The Hartree–Fock weight in thiophenol, from energy moments

Thiophenol, C₆H₆S, has the SMILES Sc1ccccc1, whose order numbers its heavy atoms. It is held planar, with these (y, z) in Å: S1 (−0.11, 2.84), C2 (−0.06, 1.10), C3 (−1.28, 0.41), C4 (−1.31, −0.98), C5 (−0.13, −1.71), C6 (1.09, −1.03), C7 (1.12, 0.36), H on S1 (1.21, 3.04). The other hydrogens lie on the outer bisectors, with C–H = 1.09 Å. Ĥ is the Coulomb Hamiltonian of 8 π electrons (50 more are frozen) in 7 orbitals: π₁² π₂² π₃² π₄² of Hartree–Fock (RHF) in cc-pVDZ, and the 3 virtual π combinations closest to the STO-3G space. Its rounded integrals define a finite-basis problem, not the continuum one. Energies are in mEh, with totals counted from E(RHF) = −628.248 Eh. The Fock levels are π₁ −523 (24% on C2), π₂ −417 (52% on S1), π₃ −344 (27% on C7), π₄ −303 (35% on S1), π₅ 233, π₆ 237 (33% on C4) and π₇ 461. Percentages are uncertified weights of orbitals on atoms and, below, of vectors in excitations i → a of the RHF determinant (only the largest are listed).

ψ is the lowest of 490 ¹A′ states (in Cs), with energy E₀. Bound w = |⟨Φ|ψ⟩|², for the RHF determinant Φ, from its Lanczos coefficients a_k (diagonal) and b_k, which encode its energy moments, and a sharp floor under the second level. Bounds are rounded outwards. Widths are taken from the printed bounds; other table entries, intermediate steps and diagnostics use unrounded values.

As exceptions, (V/D)², the share of the variance and the share of the slack come from the printed numbers.

The second ¹A′ level (26% π₄ → π₆), rounded down, is β = 177. A verified Cholesky factorization of Ĥ − β plus a rank-one term proves that only ψ lies below it (this step needs the whole matrix, and is not timed below). So w is Φ's whole weight below 177. These are the heaviest excitations in ψ, each with the norm V and mean energy D of its part of ĤΦ, and the first-order weight (V/D)² (all uncertified):
excitation | coupling V | energy D | (V/D)² | weight in ψ
π₃ π₄ → π₅ π₆ | 79 | 786 | 0.010 | 0.011
π₃² → π₆² | 68 | 711 | 0.0091 | 0.0086
π₁ π₃ → π₆ π₇ | 61 | 1225 | 0.0025 | 0.0060
π₄² → π₅² | 50 | 730 | 0.0047 | 0.0054
π₁ π₄ → π₅ π₇ | 51 | 1223 | 0.0017 | 0.0046

Their V² make up 39% of the variance, b₁² = 225.58². With a₁ = 0, Cantelli's inequality gives w ≥ 177²/(177² + 225.58²) ≈ 0.381. Next, a₂ = 855.26, so the Ritz values are 427.63 ∓ √(427.63² + 225.58²) = −55.85 and 911.11. As E₀ is below the first, averaging (Ĥ − 911.11)² in Φ gives w ≤ (225.58² + 911.11²)/966.96² ≈ 0.943 (Gauss). For the other side, the pivots of the Lanczos matrix minus β start from d₁ = −177, with d₂ = 855.26 − 177 + 225.58²/177 = 965.8. Closing the chain with a* = β + b₂²/d₂ = 177 + 385.08²/965.8 = 330.5 makes β an eigenvalue, with the levels −86.7, 177 and 1095.5 (Gauss–Radau) and the lowest eigenvector (1, −0.3845, 0.3548). No spectrum with these moments has less weight below β (Chebyshev–Markov–Stieltjes), so w ≥ 1/(1 + 0.3845² + 0.3548²) ≈ 0.785.

Repeating this for 7 steps (1 ms to find a_k and b_k), the lowest levels also enclose E₀ (Lehmann, Ritz). The last column uses the uncertified w = 0.91090:
k | a_k | b_k | d_k | a* | E₀ ≥ | E₀ ≤ | w ≥ | w ≤ | width/(1 − w)
1 | 0 | 226 | −177 | −110 | −287.5 | 0 | 0.381 | 1 | 6.9
2 | 855 | 385 | 966 | 331 | −86.8 | −55.8 | 0.785 | 0.943 | 1.8
3 | 1206 | 610 | 876 | 602 | −70.6 | −63.4 | 0.870 | 0.921 | 0.57
4 | 1763 | 631 | 1161 | 520 | −66.5 | −65.1 | 0.901 | 0.913 | 0.13
5 | 1689 | 488 | 1169 | 381 | −65.58 | −65.40 | 0.9094 | 0.9112 | 0.020
6 | 2056 | 836 | 1676 | 594 | −65.461 | −65.431 | 0.91065 | 0.91099 | 0.0038
7 | 2021 | 1078 | 1426 | 991 | −65.4454 | −65.4367 | 0.91083 | 0.91095 | 0.0013

At k = 3, 80% of the slack is in the lower bound, whose spectrum puts 0.074 at 177. The true second level has 1.3×10⁻⁷, and the heaviest excited levels have 0.019 at 475 (21% π₁ → π₅), 0.033 at 484 (14% π₄ → π₇) and 0.0039 at 971 (14% π₁ π₄ → π₅ π₇), uncertified. Lowering β to 56 or −17 would leave w ≥ 0.771 or 0.424. Knowing E₀ = −65.44 would give Eckart's w ≥ 177/242.44 ≈ 0.730, and Gordon's w ≤ 1/(1 + (65.44/225.58)²) ≈ 0.923, and then [0.887, 0.913] at k = 2, [0.9057, 0.9112] at k = 3 and [0.91000, 0.91094] at k = 4.

Varying S1–C2 (moving its two sides rigidly), with new orbitals each time:
S1–C2 | b₁ | a₂ | b₂ | β | w ≥ (Cantelli) | w at k = 2 | w later | heaviest excitation
1.50 Å | 225 | 873 | 390 | 176 | 0.380 | [0.787, 0.945] | [0.9116, 0.9144] at k = 5 | 1.5% π₃ π₄ → π₅ π₆
1.74 Å | 226 | 855 | 385 | 177 | 0.381 | [0.785, 0.943] | [0.9094, 0.9112] at k = 5 | 1.1% π₃ π₄ → π₅ π₆
1.90 Å | 226 | 850 | 384 | 177 | 0.380 | [0.783, 0.942] | [0.9086, 0.9101] at k = 5 | 1.5% π₃ π₄ → π₅ π₆
2.10 Å | 226 | 846 | 384 | 177 | 0.379 | [0.782, 0.941] | [0.9079, 0.9091] at k = 5 | 1.7% π₃ π₄ → π₅ π₆